Raising a lower bound one operator at a time: 4 electrons in 4 orbitals of methyl nitrite with its N–O4 bond stretched to 1.55 Å

Methyl nitrite (CH₃NO₂, SMILES CON=O, with its heavy atoms numbered from the left), with its N–O4 bond stretched from 1.20 to 1.55 Å. Bond lengths in Å: O2–N 1.33. We keep 4 electrons in 4 localized RHF/6-31G orbitals, and freeze the other 28. Filled in the mean field: 1 = σ(N–O4), 2 = π(O2–N). Empty: 3 = π*(O2–N–O4), 4 = σ*(N–O4).

Let a_p and b_p remove an up and a down electron from orbital p, and E_pq = a_p†a_q + b_p†b_q. Then H = Σ h_pq E_pq + ½ Σ (pq|rs) (E_pq E_rs − δ_qr E_ps) is defined by these rounded integrals, with h_pq = h_qp and (pq|rs) = (qp|rs) = (rs|pq). Any others are set to zero. That can drop small repulsion integrals, apart from their mean field, which we add to h. With that and the rounding, this H is only a model of the active space. Energies are in millihartree.
h11 = −2208, h22 = −1983, h33 = −1753, h44 = −1400, h14 = −197, h23 = 35
(11|11) = 706, (11|22) = 333, (11|33) = 534, (11|44) = 636, (22|22) = 677, (22|33) = 429, (22|44) = 299, (33|33) = 586, (33|44) = 483, (44|44) = 683
(12|12) = 5, (13|13) = 32, (14|14) = 196, (23|23) = 98, (24|24) = 3, (34|34) = 24
(11|14) = 63, (11|23) = −86, (22|14) = 69, (22|23) = 125, (33|14) = 108, (33|23) = −68, (44|14) = −58, (44|23) = −71
(12|13) = −12, (12|24) = 3, (12|34) = −9, (13|24) = −8, (13|34) = 20, (14|23) = −27, (24|34) = −7

E₀ is the lowest energy of this finite-basis H for 4 electrons with total spin 0. ⟨H⟩ is linear in the moments γ_pq = ⟨E_pq⟩ and Γ(pq|rs) = ⟨E_pq E_rs⟩ − δ_qr γ_ps, the spin-free one- and two-electron reduced density matrices (RDMs). As H is real, we can take the state to be real, with γ_pq = γ_qp and Γ(pq|rs) = Γ(rs|pq) = Γ(qp|sr). Minimizing ⟨H⟩ over all values of the moments that meet a chosen set of necessary conditions is a semidefinite program, and gives a lower bound (the variational 2-RDM method, or bootstrap).

Our operators are the excitations E_pq, the triplet excitations M_pq = √6 b_p†a_q, the singlet pairs S_pq = b_q a_p + b_p a_q, the triplet pairs T_pq = √6 a_q a_p, the hole pairs S† and T†, and c_p = √2 a_p and c†. The square roots only clear fractions. Averaging a state over all directions of its spin leaves γ and Γ unchanged, so we always do so, for trial states too. Then γ and Γ determine the averages of our operators' products. Normal ordering gives
⟨E_pq†E_rs⟩ = δ_pr γ_qs + Γ(qp|rs)
⟨M_pq†M_rs⟩ = 3δ_pr γ_qs − Γ(qp|rs) − 2Γ(qs|rp)
⟨S_pq†S_rs⟩ = Γ(pr|qs) + Γ(ps|qr)
For holes, add 2δ_pq w_rs + 2δ_rs w_pq − δ_ps w_rq − δ_rq w_ps to each Γ(pq|rs), where w = δ − γ.

The N-representability conditions that we impose are:
- Sum rules, two for the number of electrons and one for the total spin: Σ γ_pp = 4, Σ_r Γ(pq|rr) = 3γ_pq and Σ_r Γ(pr|rq) = 0.
- Box bounds: 0 ≤ γ_pp ≤ 2, 0 ≤ Γ(pp|qq) ≤ 4, and any other γ is within ±1 and Γ within ±2.
- ⟨A†A⟩ ≥ 0 for each single operator A above.
- The square O†O has ⟨O†O⟩ ≥ 0 for every real combination O of the operators in a chosen basis, so that their moment matrix ⟨A†B⟩ is positive semidefinite. It has a block for each type of operator, and the constant 1 counts as type E. Complete blocks give the P (S, T), Q (S†, T†) and G (E, M) conditions.

This H is small enough to diagonalize, so we do that first. To make a trial state, we take the main kets of the exact lowest state, and optimize and round their amplitudes. This trial state, which we don't normalize, gives an upper bound. In its kets, pq creates the singlet pair a_p†b_q† + a_q†b_p†, and pp creates a_p†b_p†.
ψ = 500|11 22⟩ − 67|22 44⟩ − 51|11 33⟩ − 24|11 23⟩ − 13|22 33⟩ + 11|14 23⟩ − 10|14 22⟩ + 7|13 24⟩ + 7|33 44⟩ + 5|23 44⟩
Its energy is U ≈ −5715.919, and its correlation energy, counted from its first ket, is 39. The orbitals hold 1.96, 1.97, 0.03 and 0.04 electrons. By the gap we mean U minus the lower bound, and by a gain or loss a rise or fall of the lower bound. We also solve with complete blocks beforehand, and use that bound and E₀ to judge our progress and decide when to stop.

We start with the operators that come nearest to annihilating ψ, those whose ⟨A†A⟩ in ψ is under 0.5 times its average over all states with this number and spin:
Block E: all but the constant, E11, E22, E31, E32, E41 and E42
Block M: all but M31, M32, M41 and M42
Block S: all but S11, S12 and S22
Block S†: all but S33†, S34† and S44†
Block T: all but T12
Block T†: all but T34†
Block c: c3, c4
Block c†: c1†, c2†
The bound is then −6477.

At each step we look for single operators or small groups that would rule out the current minimizer, and shortlist them, mainly by cheap estimates that use ψ. We try each candidate by solving again, and keep the one that raises the bound most per operator. Those that we show or work through are picked afterwards: the winner, and a sample that favours large gains and violations. Choices are made before rounding, and ties or very near ties are broken arbitrarily. Gains, losses and computed bounds follow from the rounded gaps, so a very small gain or loss shows as zero. Moments, matrix entries, weights and other diagnostics are each rounded from unrounded values, so they can disagree in the last digits, or show as zero when small. Numbers are computed in floating point unless they are called proved. Proved bounds are rounded outwards, and the windows between them come from the printed numbers, as do percentages. By the minimizer we mean the optimal moments, taken near their analytic centre if they aren't unique.

The dual solution is a certificate: it writes ⟨H⟩ as the bound plus nonnegative terms, such as weighted squares. A term's slack is its value in ψ, so the slacks add up to the gap and show where the bound, or ψ, falls short. In a tight certificate, an operator's square can therefore have a large weight only if the operator nearly annihilates ψ. A certificate's split into squares isn't unique, so squares that we quote in different places can come from different splits.

Step 1. The gap is 761. We try 23 candidates, and show 11.
Slack in each block or other part of the certificate, leaving out any that rounds to zero: box bounds 727, single operators 13, E 4, M 4, S 4, S† 5, T 2, T† 1, c 1.
Terms with most slack, taking at most one from each block: 196(2 + Γ(14|14)) has 340; 98(2 + Γ(23|23)) has 176.
(a) The minimizer has Γ(14|14) = −2 (−0.26 in ψ; coefficient 196 in ⟨H⟩, counting every term with this moment) and Γ(14|23) = 2 (0.06 in ψ; coefficient −54 in ⟨H⟩). For A = E14, B = E41, C = E11 and D = E32,
⟨A†A⟩ = γ44 + Γ(14|41) = 0
⟨A†B⟩ = Γ(14|14) = −2, ⟨B†B⟩ = γ11 + Γ(14|41) = 2
⟨A†C⟩ = γ14 + Γ(11|14) = −2, ⟨B†C⟩ = Γ(11|14) = −1, ⟨C†C⟩ = γ11 + Γ(11|11) = 4
⟨A†D⟩ = Γ(14|23) = 2, ⟨B†D⟩ = Γ(14|32) = 0, ⟨C†D⟩ = Γ(11|23) = 0, ⟨D†D⟩ = γ22 + Γ(23|32) = 2
So O = A + 0.5B + 0.4C − 0.4D has ⟨O†O⟩ = −4.1, against 1.1 in ψ.
Adding E11, E32 and E41 would constrain Γ(14|14), Γ(23|23), Γ(14|23) and γ14, whose box-bound terms have slack 340 + 176 + 105 + 1 = 622. They gain 623, and separately they gain 2, 275 and 450.
(b) The minimizer has Γ(14|14) = −2 (−0.26 in ψ; coefficient 196 in ⟨H⟩), γ11 = 2, γ44 = 0 and Γ(14|41) = 0. For O = E14 + 0.6 E41,
⟨O†O⟩ = [γ44 + Γ(14|41)] + 0.36[γ11 + Γ(14|41)] + 1.2Γ(14|14) = 0.00 + 0.72 − 2.40 = −1.68, against 0.43 in ψ.
Adding E41 would constrain Γ(14|14), Γ(14|23) and γ14, whose box-bound terms have slack 340 + 105 + 1 = 446. It gains 450.
(c) The minimizer has Γ(13|24) = 2 (0.01 in ψ; coefficient −16 in ⟨H⟩), Γ(14|23) = 2 (0.06 in ψ; coefficient −54 in ⟨H⟩), γ22 = 2, Γ(11|44) = 0, Γ(22|33) = 0 and Γ(23|32) = 0. For O = M14 + 0.6 M32,
⟨O†O⟩ = [3γ44 − 2Γ(11|44) − Γ(14|41)] + 0.36[3γ22 − 2Γ(22|33) − Γ(23|32)] − 1.2[2Γ(13|24) + Γ(14|23)] = 0.00 + 2.16 − 7.20 = −5.04, against 2.1 in ψ.
Adding M32 would constrain Γ(23|23), Γ(14|23) and Γ(13|24), whose box-bound terms have slack 176 + 105 + 32 = 313. It gains 233.
Gains from other candidates: E22, E32 and E41 → 624; M31 → 178; M41 → 413; S11 → 427; S22 → 188; S33† → 249; S44† → 361; T34† → 2.
We keep E41, which moves an electron from σ(N–O4) to σ*(N–O4). To see why E14 and E41 go together, note that E14|22 44⟩ = E41|11 22⟩. These kets have amplitudes −67 and 500 in ψ, so they cancel in E14 + 0.13 E41. Its square averages to 0.0034 in ψ, against 0.039 for E14 alone. The new certificate has E41 in the square of E14 − 0.28 E23 + 0.27 E41 + …, with weight 369, and its cross terms with E41 supply all of the coefficient 196 of Γ(14|14) in ⟨H⟩.

Step 2. The gap is 311. We try 19 candidates.
Slack by part: box bounds 277, E 17, M 3, S 7, S† 7.
Terms with most slack: 98(2 + Γ(23|23)) has 176; 32(2 + Γ(13|13)) has 62.
The off-diagonal moments that lower the minimizer's energy most, relative to ψ, are Γ(23|23) = −2 (−0.20 in ψ; coefficient 98 in ⟨H⟩), Γ(13|13) = −2 (−0.05 in ψ; coefficient 32 in ⟨H⟩) and Γ(14|14) = −0.46 (−0.26 in ψ; coefficient 196 in ⟨H⟩).
As a check, we then solve for each operator not yet in block E, with these gains: the constant → 1; E11 → 1; E22 → 1; E31 → 92; E32 → 170; E42 → 36.
And for each not yet in block M: M31 → 94; M32 → 203; M41 → 42; M42 → 38.
And for each not yet in block S: S11 → 79; S12 → 34; S22 → 176.
And for each not yet in block S†: S33† → 237; S34† → 33; S44† → 22.
And for each not yet in block T: T12 → 23.
And for each not yet in block T†: T34† → 23.
The best of these is also the best of our candidates. We keep S33†, which puts a singlet pair into π*(O2–N–O4). Note that S22†|11 33⟩ = S33†|11 22⟩. These kets have amplitudes −51 and 500 in ψ, so they cancel in S22† + 0.1 S33†. Its square averages to 0.00005 in ψ, against 0.041 for S22† alone. The new certificate has S33† in the square of S22† + 0.33 S11† + 0.18 S33† + 0.15 S14†, with weight 136, and its cross terms with S33† supply all of the coefficient 98 of Γ(23|23) in ⟨H⟩.

Step 3. The gap is 73.5. We try 17 candidates, and show 11.
Slack by part: box bounds 38, E 20, M 3, S 6, S† 7.
(a) The minimizer has Γ(24|24) = −2 (0.00 in ψ; coefficient 3 in ⟨H⟩), γ22 = 1.94, γ44 = 0.06, Γ(22|22) = 1.92 and Γ(44|44) = 0.01. For O = S22† + 0.6 S44†,
⟨O†O⟩ = [4 − 4γ22 + 2Γ(22|22)] + 0.36[4 − 4γ44 + 2Γ(44|44)] + 2.4Γ(24|24) = 0.08 + 1.36 − 4.80 = −3.36, against 1.5 in ψ.
Adding S44† would constrain Γ(24|24), whose box-bound term has slack 6. It gains 23.4.
(b) The minimizer has Γ(13|24) = 2 (0.01 in ψ; coefficient −16 in ⟨H⟩), Γ(11|44) = 0.05, Γ(14|23) = 0.39, Γ(14|41) = 0.05, Γ(22|33) = 0.02 and Γ(23|32) = 0.02. For O = M14 + 0.5 M32,
⟨O†O⟩ = [3γ44 − 2Γ(11|44) − Γ(14|41)] + 0.25[3γ22 − 2Γ(22|33) − Γ(23|32)] − [2Γ(13|24) + Γ(14|23)] = 0.03 + 1.44 − 4.39 = −2.92, against 1.5 in ψ.
Adding M32 would constrain Γ(13|24), whose box-bound term has slack 32. It gains 34.4.
(c) The minimizer has γ11 = 1.94 and γ33 = 0.06. For O = M23 + 0.6 M41,
⟨O†O⟩ = [3γ33 − 2Γ(22|33) − Γ(23|32)] + 0.36[3γ11 − 2Γ(11|44) − Γ(14|41)] − 1.2[2Γ(13|24) + Γ(14|23)] = 0.12 + 2.04 − 5.27 = −3.11, against 2.1 in ψ.
Adding M41 would constrain Γ(13|24), whose box-bound term has slack 32. It gains 47.7.
Gains from other candidates: E31 → 33.3; E42 → 36.9; M42 → 39.2; S11 → 18.6; S12 → 35.6; S34† → 36.3; T12 → 22.7; T34† → 22.7.
We keep M41, which moves an electron from σ(N–O4) to σ*(N–O4) and flips its spin. Note that M14|22 44⟩ = −M41|11 22⟩. These kets have amplitudes −67 and 500 in ψ, so they cancel in M14 − 0.13 M41. Its square averages to 0.0014 in ψ, against 0.11 for M14 alone. The new certificate has M41 in the square of M14 − 0.18 M33 − 0.18 M23 − 0.17 M41 + …, with weight 127, and its cross terms with M41 supply 133 of the coefficient 196 of Γ(14|14) in ⟨H⟩.

Step 4. The gap is 25.78. We try 16 candidates.
Terms with most slack: the square of E14 − 0.73 E23 + 0.3 E41 − 0.25 E44 + … with weight 107 has 7; 3.0(2 + Γ(24|24)) has 6.
Off the diagonal, the energy is lowered most by Γ(14|23) = 0.37 (0.06 in ψ; coefficient −54 in ⟨H⟩), γ14 = 0.00 (−0.04 in ψ; coefficient −394 in ⟨H⟩) and Γ(14|14) = −0.31 (−0.26 in ψ; coefficient 196 in ⟨H⟩).
As a check, we then solve for each operator not yet in block E, with these gains: the constant → 0.52; E11 → 0.62; E22 → 0.43; E31 → 1.16; E32 → 7.43; E42 → 5.98.
And for each not yet in block M: M31 → 7.26; M32 → 1.42; M42 → 10.12.
And for each not yet in block S: S11 → 5.85; S12 → 0.26; S22 → 7.01.
And for each not yet in block S†: S34† → 2.87; S44† → 8.82.
And for each not yet in block T: T12 → 0.03.
And for each not yet in block T†: T34† → 0.03.
The best of these is also the best of our candidates. We keep M42, which moves an electron from π(O2–N) to σ*(N–O4) and flips its spin.

If a square averages to −v at the minimizer, forcing it up to zero should raise the bound by about kv²/2, where k is its stiffness. A new operator often gains more than that, since it allows other squares too. One extra solve gives the stiffness of every square: 1/k = gᵀ(∇²Φ)⁻¹g, where g is the gradient of that average with respect to the independent moments, and Φ = −μ Σ log det is the interior-point solver's barrier, summed over the blocks and scalar inequalities, at the central path's point with μ = gap/200. These estimates can be a poor guide, so we leave them out at steps where box bounds account for much of the gap, and out of a step's table, or its set of worked examples, if that has an estimate far above the gap.

Step 5. The gap is 15.66. We try 12 candidates, and show 7.
Terms with most slack: the square of M13 + 0.75 M43 − 0.25 M34 − 0.22 M12 + … with weight 39 has 3.6; the square of S22† + 0.44 S14† + 0.39 S11† + 0.18 S33† + … with weight 120 has 3.5; the square of E14 − 0.34 E23 + 0.23 E33 − 0.21 E44 + … with weight 194 has 3.2.
Off the diagonal, the energy is lowered most by γ14 = −0.006 (−0.036 in ψ; coefficient −394 in ⟨H⟩), Γ(14|23) = 0.26 (0.06 in ψ; coefficient −54 in ⟨H⟩), Γ(14|14) = −0.30 (−0.26 in ψ; coefficient 196 in ⟨H⟩) and Γ(13|13) = −0.25 (−0.05 in ψ; coefficient 32 in ⟨H⟩).
The minimizer has Γ(11|22) = 3.83 (3.87 in ψ) and Γ(14|23) = 0.26 (0.06 in ψ; coefficient −54 in ⟨H⟩). For A = S12† and B = S34†,
⟨A†A⟩ = 2 − γ11 − γ22 + Γ(11|22) + Γ(12|21) = 0.016
⟨A†B⟩ = Γ(13|24) + Γ(14|23) = 0.230, ⟨B†B⟩ = 2 − γ33 − γ44 + Γ(33|44) + Γ(34|43) = 1.96
So O = A − 0.1B has ⟨O†O⟩ = −0.010, against 0.0084 in ψ.
Adding S34† would give the enlarged matrix the lowest eigenvalue −0.016, whose eigenvector's square has stiffness 2900, which suggests a gain of 0.37. It gains 0.60.
Other candidates:
add | lowest eigenvector of the enlarged matrix | eigenvalue −v | eigenvector's square in ψ | k | kv²/2 | gain
E31 | E13 − 0.2 E21 + 0.1 E31 + 0.07 E34 + … | −0.027 | 0.020 | 2300 | 0.84 | 1.06
E32 | 0.7 E14 − 0.6 E23 + 0.2 E41 − 0.2 E32 + … | −0.060 | 0.028 | 2100 | 3.8 | 4.05
M31 | 0.8 M13 − 0.5 M24 + 0.2 M21 − 0.2 M31 + … | −0.13 | 0.10 | 370 | 3.1 | 3.87
S11 | 0.7 S44 + 0.7 S33 + 0.2 S11 − 0.06 S14 + … | −0.12 | 0.039 | 310 | 2.2 | 4.17
S22 | 0.9 S33 + 0.5 S23 + 0.2 S44 + 0.1 S22 + … | −0.049 | 0.011 | 810 | 1.0 | 0.93
S44† | 0.9 S11† + 0.2 S22† − 0.2 S23† + 0.1 S44† + … | −0.064 | 0.043 | 1200 | 2.5 | 2.66
We keep S11, which takes a singlet pair from σ(N–O4). Note that S44|22 44⟩ = S11|11 22⟩. These kets have amplitudes −67 and 500 in ψ, so they cancel in S44 + 0.13 S11. Its square averages to 0.00017 in ψ, against 0.071 for S44 alone. The new certificate has S11 in the square of S44 + 0.18 S33 + 0.15 S11 − 0.09 S23 + …, with weight 144, and its cross terms with S11 supply 84 of the coefficient 196 of Γ(14|14) in ⟨H⟩.

Step 6. The gap is 11.49. We try 14 candidates, and show 9.
Slack by part: E 4.2, M 5.0, S 0.3, S† 1.8, T 0.1, T† 0.1.
Terms with most slack: the square of E14 − 0.47 E23 + 0.22 E33 + 0.21 E41 + … with weight 150 has 2.9; the square of M13 + 0.68 M43 − 0.53 M12 − 0.32 M21 + … with weight 22 has 2.4.
(a) The minimizer has Γ(14|23) = 0.30 (0.06 in ψ; coefficient −54 in ⟨H⟩). For A = M24, B = M13 and C = M31,
⟨A†A⟩ = 3γ44 − 2Γ(22|44) − Γ(24|42) = 0.052
⟨A†B⟩ = −2Γ(12|43) − Γ(13|42) = 0.001, ⟨B†B⟩ = 3γ33 − 2Γ(11|33) − Γ(13|31) = 0.056
⟨A†C⟩ = −Γ(13|24) − 2Γ(14|23) = −0.548, ⟨B†C⟩ = −3Γ(13|13) = 0.22, ⟨C†C⟩ = 3γ11 − 2Γ(11|33) − Γ(13|31) = 5.79
So O = A − 0.4B + 0.1C has ⟨O†O⟩ = −0.0091, against 0.029 in ψ.
Adding M31 would give eigenvalue −0.038 and stiffness 790, so we expect 0.57. It gains 0.84.
(b) The minimizer has Γ(14|23) = 0.30 (0.06 in ψ; coefficient −54 in ⟨H⟩). For A = E14, B = E23, C = E32 and D = E41,
⟨A†A⟩ = γ44 + Γ(14|41) = 0.044
⟨A†B⟩ = Γ(14|32) = −0.038, ⟨B†B⟩ = γ33 + Γ(23|32) = 0.06
⟨A†C⟩ = Γ(14|23) = 0.30, ⟨B†C⟩ = Γ(23|23) = −0.27, ⟨C†C⟩ = γ22 + Γ(23|32) = 1.96
⟨A†D⟩ = Γ(14|14) = −0.28, ⟨B†D⟩ = Γ(14|23) = 0.30, ⟨C†D⟩ = Γ(14|32) = −0.04, ⟨D†D⟩ = γ11 + Γ(14|41) = 1.96
So O = A − 0.8B − 0.3C + 0.3D has ⟨O†O⟩ = −0.12, against 0.11 in ψ.
Adding E32 would give eigenvalue −0.070 and stiffness 2400, so we expect 5.9. It gains 5.93.
Gains from other candidates: E31 → 0.18; E42 → 0.41; M32 → 0.85; S12 → 0.35; S22 → 0.71; S34† → 0.47; S44† → 0.50.
We keep E32, which moves an electron from π(O2–N) to π*(O2–N–O4). The new certificate has E32 in the square of E14 − 0.29 E23 + 0.15 E41 − 0.07 E32 + …, with weight 196, and its cross terms with E32 supply −27 of the coefficient −54 of Γ(14|23) in ⟨H⟩.

Step 7. The gap is 5.56. We try 12 candidates, and show 8.
Terms with most slack: the square of E21 − 0.94 E12 + 0.91 E13 + 0.78 E43 + … with weight 38 has 1.6; the square of M14 − 0.26 M23 − 0.16 M41 − 0.14 M33 + … with weight 85 has 0.7.
(a) The minimizer has Γ(24|24) = −0.09 (0.00 in ψ; coefficient 3 in ⟨H⟩) and Γ(13|13) = −0.12 (−0.05 in ψ; coefficient 32 in ⟨H⟩). For A = S11†, B = S22†, C = S44† and D = S33†,
⟨A†A⟩ = 4 − 4γ11 + 2Γ(11|11) = 0.067
⟨A†B⟩ = 2Γ(12|12) = 0.022, ⟨B†B⟩ = 4 − 4γ22 + 2Γ(22|22) = 0.056
⟨A†C⟩ = 2Γ(14|14) = −0.55, ⟨B†C⟩ = 2Γ(24|24) = −0.17, ⟨C†C⟩ = 4 − 4γ44 + 2Γ(44|44) = 3.91
⟨A†D⟩ = 2Γ(13|13) = −0.25, ⟨B†D⟩ = 2Γ(23|23) = −0.46, ⟨C†D⟩ = 2Γ(34|34) = 0.03, ⟨D†D⟩ = 4 − 4γ33 + 2Γ(33|33) = 3.91
So O = A + 0.7B + 0.2C + 0.1D has ⟨O†O⟩ = −0.060, against 0.017 in ψ.
Adding S44† would give eigenvalue −0.049 and stiffness 640, so we expect 0.77. It gains 1.26.
(b) The minimizer has Γ(12|31) = 0.111 (0.085 in ψ; coefficient −24 in ⟨H⟩). For A = M23, B = M11 and C = M32,
⟨A†A⟩ = 3γ33 − 2Γ(22|33) − Γ(23|32) = 0.089
⟨A†B⟩ = −Γ(11|23) − 2Γ(12|31) = −0.033, ⟨B†B⟩ = 3γ11 − 3Γ(11|11) = 0.027
⟨A†C⟩ = −3Γ(23|23) = 0.69, ⟨B†C⟩ = −Γ(11|23) − 2Γ(12|31) = −0.03, ⟨C†C⟩ = 3γ22 − 2Γ(22|33) − Γ(23|32) = 5.87
So O = A + 0.7B − 0.1C has ⟨O†O⟩ = −0.019, against 0.0024 in ψ.
Adding M32 would give eigenvalue −0.065 and stiffness 500, so we expect 1.1. It gains 1.01.
Gains from other candidates: E11 → 0.06; E11 and E22 → 1.23; E22 → 0.08; E31 → 0.20; E31 and E42 → 0.55; S22 → 1.11.
We keep S44†, which puts a singlet pair into σ*(N–O4). Note that S11†|22 44⟩ = S44†|11 22⟩. These kets have amplitudes −67 and 500 in ψ, so they cancel in S11† + 0.13 S44†. Its square averages to 0.0028 in ψ, against 0.073 for S11† alone. The new certificate has S44† in the square of S11† − 0.35 S14† + 0.15 S44† − 0.12 S23† + …, with weight 103, and its cross terms with S44† supply 61 of the coefficient 196 of Γ(14|14) in ⟨H⟩.

Step 8. The gap is 4.30. We try 10 candidates, and show 8.
add | eigenvector | −v | in ψ | k | kv²/2 | gain
1 | 0.7 E23 + 0.7 E14 + 0.05 E32 + 0.1 + … | −0.0088 | 0.0021 | 7100 | 0.27 | 0.39
E22 | 0.8 E23 + 0.6 E14 + 0.07 E33 + 0.06 E22 + … | −0.0093 | 0.0022 | 6800 | 0.29 | 0.44
E31 | 0.6 E24 + 0.6 E21 − 0.4 E34 − 0.08 E31 + … | −0.011 | 0.0088 | 7000 | 0.42 | 0.72
M31 | 0.8 M13 − 0.6 M24 + 0.2 M12 − 0.06 M31 + … | −0.0065 | 0.010 | 2100 | 0.04 | 0.08
M32 | 0.7 M14 − 0.6 M23 + 0.3 M33 + 0.1 M32 + … | −0.070 | 0.011 | 440 | 1.1 | 1.20
S12 | S34 − 0.1 S13 − 0.1 S12 + 0.07 S24 | −0.017 | 0.011 | 2200 | 0.32 | 0.41
S22 | 0.7 S33 + 0.6 S23 + 0.4 S44 + 0.1 S22 + … | −0.012 | 0.0021 | 2200 | 0.16 | 0.39
S34† | 0.9 S12† − 0.2 S13† + 0.2 S24† − 0.1 S34† | −0.017 | 0.012 | 3400 | 0.49 | 0.55
We keep M32, which moves an electron from π(O2–N) to π*(O2–N–O4) and flips its spin.

Step 9. The gap is 3.10. We try 9 candidates, and show 6.
Slack by part: E 1.71, M 0.45, S 0.34, S† 0.52, T 0.04, T† 0.04.
Terms with most slack: the square of E21 − 0.85 E34 + 0.79 E24 + 0.72 E43 + … with weight 31 has 1.0; the square of S14† + 0.89 S22† + 0.82 S23† − 0.26 S11† + … with weight 44 has 0.42.
add | eigenvector | −v | in ψ | k | kv²/2 | gain
1 | 0.7 E23 + 0.7 E14 + 0.05 E41 + 0.1 + … | −0.012 | 0.0021 | 11000 | 0.79 | 0.93
E11 | 0.7 E23 + 0.7 E14 + 0.06 E11 + 0.05 E41 + … | −0.012 | 0.0022 | 10000 | 0.72 | 0.92
E22 | 0.7 E23 + 0.7 E14 + 0.06 E22 + 0.05 E41 + … | −0.012 | 0.0022 | 10000 | 0.72 | 0.94
E31 | 0.7 E21 − 0.6 E34 + 0.3 E43 − 0.05 E31 + … | −0.0040 | 0.010 | 47000 | 0.38 | 0.28
M31 | 0.8 M13 − 0.6 M24 + 0.09 M12 − 0.04 M31 + … | −0.0051 | 0.0028 | 1800 | 0.02 | 0.06
S22 | 0.7 S33 + 0.6 S44 + 0.3 S23 + 0.09 S22 + … | −0.0039 | 0.00041 | 2700 | 0.02 | 0.04
We keep E22, which counts the electrons in π(O2–N). The sum E22 + E33 counts the electrons in π(O2–N) and π*(O2–N–O4) together, and that number fluctuates much less than its parts: its variance is 0.0026 in ψ, against 0.046 for E22 alone. The new certificate has E22 in the square of E23 + 0.99 E14 + 0.1 E41 + 0.07 E22 + 0.04 E33 + …, with weight 70.

Step 10. The gap is 2.159. We try 9 candidates, and show 8.
Terms with most slack: the square of E13 + 0.86 E21 + 0.77 E43 − 0.75 E34 + … with weight 30 has 0.8.
add | eigenvector | −v | in ψ | k | kv²/2 | gain
1 | 0.5 E23 + 0.4 E22 + 0.3 E33 − 0.7 + … | −0.00041 | 0.00046 | 540000 | 0.045 | 0.166
E11 | 0.5 E22 − 0.5 E11 − 0.4 E44 + 0.4 E33 + … | −0.0016 | 0.0023 | 35000 | 0.045 | 0.166
E31 | 0.5 E21 − 0.5 E34 + 0.4 E24 − 0.06 E31 + … | −0.0037 | 0.0077 | 26000 | 0.18 | 0.158
E31, E42 | 0.4 E21 − 0.4 E13 + 0.4 E43 − 0.4 E12 + … | −0.0057 | 0.0069 | 21000 | 0.34 | 0.303
M31 | 0.8 M13 − 0.6 M24 + 0.09 M12 − 0.04 M31 + … | −0.0091 | 0.0025 | 1500 | 0.062 | 0.070
S12 | S34 + 0.1 S13 + 0.07 S24 − 0.05 S12 | −0.0035 | 0.0017 | 6700 | 0.041 | 0.046
S22 | 0.7 S33 + 0.5 S44 + 0.3 S14 + 0.09 S22 + … | −0.0068 | 0.0010 | 2900 | 0.067 | 0.102
S34† | S12† − 0.1 S13† − 0.08 S24† − 0.05 S34† | −0.0038 | 0.0015 | 10000 | 0.072 | 0.074
We keep the constant.

With 10 operators added, the bound is −5717.912 and the gap is 1.993. We stop here, because little is left to gain in this way.

To judge what completing one block would gain, we can add up kv²/2 over the negative eigenvectors that it would have at the last minimizer:
block | lowest eigenvalue | Σ kv²/2 | gain
E | −0.0058 | 0.41 | 0.293
M | −0.0086 | 0.050 | 0.071
S | −0.0056 | 0.12 | 0.184
S† | −0.0041 | 0.082 | 0.093
T | 0 | 0 | 0.000
T† | 0 | 0 | 0.000
Completing every block, which gives all of P, Q and G, would leave a gap of 1.560. Adding the T1 and T2 conditions as well, ⟨O†O + OO†⟩ ≥ 0 for every cubic O, would leave 0.184.

To see which of the first 9 choices still matter, we take each out of the final basis in turn:
operators | gain when added | loss if removed now
E41 | 450 | 9.81
S33† | 237 | 3.71
M41 | 47.7 | 2.53
M42 | 10.12 | 0.001
S11 | 4.17 | 1.21
E32 | 5.93 | 7.21
S44† | 1.26 | 1.32
M32 | 1.20 | 1.30
E22 | 0.94 | 0.176

Call an orbital full if it holds over 1.5 electrons in ψ, empty if under 0.5, and otherwise half-full. This is what the bound loses when a whole class of operators is taken out of the basis, leaving aside the constant and any linear operators:
block | takes electrons from | puts them into | operators | loss
E | full | full | 3 | 1.51
E | empty | full | 4 | 25.25
E | full | empty | 2 | 21.93
E | empty | empty | 4 | 1.93
M | full | full | 4 | 0.253
M | empty | full | 4 | 31.9
M | full | empty | 3 | 31.8
M | empty | empty | 4 | 0.136
S | full, full | – | 1 | 1.21
S | empty, full | – | 4 | 0.369
S | empty, empty | – | 3 | 1.37
S† | – | full, full | 3 | 4.48
S† | – | empty, full | 4 | 0.309
S† | – | empty, empty | 2 | 4.31
T | empty, full | – | 4 | 0.000
T | empty, empty | – | 1 | 0.000
T† | – | full, full | 1 | 0.000
T† | – | empty, full | 4 | 0.000

The sum-of-squares certificate for the conditions that we chose, rounded to rational numbers and verified in exact arithmetic, proves E₀ ≥ −5717.913. These are some of its main squares:
weight | operator | slack
333 | E14 + 0.24 E33 + 0.16 E22 − 0.28 + … | 0.27
135 | E23 + 0.82 E22 + 0.68 E33 − 1.53 + … | 0.25
113 | S11† + 0.31 S14† + 0.13 S44† − 0.13 S23† + … | 0.07
74 | S44 − 0.29 S14 + 0.18 S33 + 0.14 S11 + … | 0.06
72 | M23 − 0.24 M22 − 0.11 M44 − 0.1 M32 + … | 0.13
67 | S22† + 0.58 S23† + 0.08 S33† + 0.05 S14† + … | 0.07
The sum E22 + E33 counts the electrons in π(O2–N) and π*(O2–N–O4) together, and that number fluctuates much less than its parts: its variance is 0.0026 in ψ, against 0.049 for E33 alone.

With the trial state, we have proved −5717.913 ≤ E₀ ≤ −5715.919, a window of 1.994, or 5.1% of ψ's correlation energy. Our earlier diagonalization gave E₀ ≈ −5716.103, so the lower bound is off by 1.810 and the upper by 0.184.